Barta's bound for the XXZ model on a gyroelongated square bipyramid

For 10 spins 1/2, H = Σ (−SᵢˣSⱼˣ − SᵢʸSⱼʸ − 0.5 SᵢᶻSⱼᶻ) over 24 bonds: the path 1–2–…–8, 1–4, 1–5, 1–6, 1–9, 2–6, 2–7, 2–9, 3–7, 3–8, 3–9, 4–8, 4–9, 5–8, 5–10, 6–10, 7–10, 8–10. Bound the lowest energy E with total Sᶻ = 0, and the step from E to the lowest energy with Sᶻ = 1.

Bounds are rounded outwards (lower ones down, upper ones up) unless marked “about”, and the stars' minima are rounded down. Errors and the step's range come from the printed bounds.

Every exchange element is −1/2, though the graph has odd loops, so E ≥ min Hψ/ψ for any ψ > 0 on the 252 configurations with 5 spins down. If a counts antiparallel bonds, ψ = 1 has Hψ/ψ = −3 − 0.25a. As a is at most 16 and averages 24×2×5×5/(10×9) = 40/3, −7 ≤ E ≤ −6.333.

Take ψ = tᵃ with t = 1.06. Exchanging an antiparallel bond's spins adds −½t^(the change in a) to the diagonal energy. The worst configuration at each a:
a | configurations | down spins of the worst | Hψ/ψ
16 | 26 | {3,5,6,7,9} | 1 − ½(4 + 4t⁻¹ + 6t⁻² + 2t⁻³) ≥ −6.397
15 | 48 | {2…6} | 0.75 − ½(2t + 6 + 3t⁻¹ + 4t⁻²) ≥ −6.506
14 | 64 | {2,3,5,6,9} | 0.5 − ½(2t² + 2t + 5 + 2t⁻¹ + 2t⁻² + t⁻⁴) ≥ −6.414
13 | 48 | {1,2,3,5,6} | 0.25 − ½(t³ + 4t² + 3t + 2 + 2t⁻² + t⁻³) ≥ −6.493
12 | 16 | {1,2,3,5,9} | −½(t⁴ + 4t² + 2t + 2 + 2t⁻² + t⁻⁴) ≥ −6.225
11 | 16 | {1,2,4,5,6} | −0.25 − ½(2t⁴ + 3t³ + 4t² + 2t⁻¹) ≥ −6.490
10 | 32 | {1,2,5,6,9} | −0.5 − ½(5t⁴ + 2t³ + 2t + 1) ≥ −6.408
8 | 2 | {1,2,3,4,9} | −1 − ½(8t⁴) ≥ −6.050
So E ≥ −6.506. Raising t worsens the row a = 13, and lowering it a = 15. Numerically, those values of a hold 18% and 23% of the true state's weight.

For comparison, a star of d bonds with Sᶻ = m has its lowest level at −Δ/4 − ½√((d+1)²/4 + (Δ² − 1)m²) if |m| ≤ (d − 1)/2, where Δ = −0.5 is the zz coupling. Its polarized states, at Δd/4, lie higher. H is half the sum of the stars of 4 and 5 bonds around every site, with the minima 0.125 − ½√(2.5² − 0.75×0.5²) and 0.125 − 6/4, so E ≥ ½(−2×1.107 − 8×1.375) = −6.607.

The eigenvector certifies −6.38622 ≤ E ≤ −6.38621. Barta's and Rayleigh's bounds, each optimized, with parameters counted after symmetry and errors relative to that upper end:
  tᵃ (1 parameter): −6.502 (1.8%) and −6.3841 (0.033%)
  a factor per bond (3 parameters): −6.465 (1.2%) and −6.3850 (0.019%)
  + pairs at distance 2 (5 parameters): −6.402 (0.25%) and −6.38619 (<0.001%)
  + all pairs (5 parameters): −6.402 (0.25%) and −6.38619 (<0.001%)
Rayleigh's best t is about 1.062, and at its unrounded value Barta's bound is about −6.52.

With 4 spins down, such functions give [−6.261, −6.24872]. So by them alone the step lies between −6.261 + 6.38619 = 0.12519 and −6.24872 + 6.402 = 0.15328. That sector's eigenvector certifies [−6.24875, −6.24874], and the two eigenvectors narrow the difference to [0.13746, 0.13748].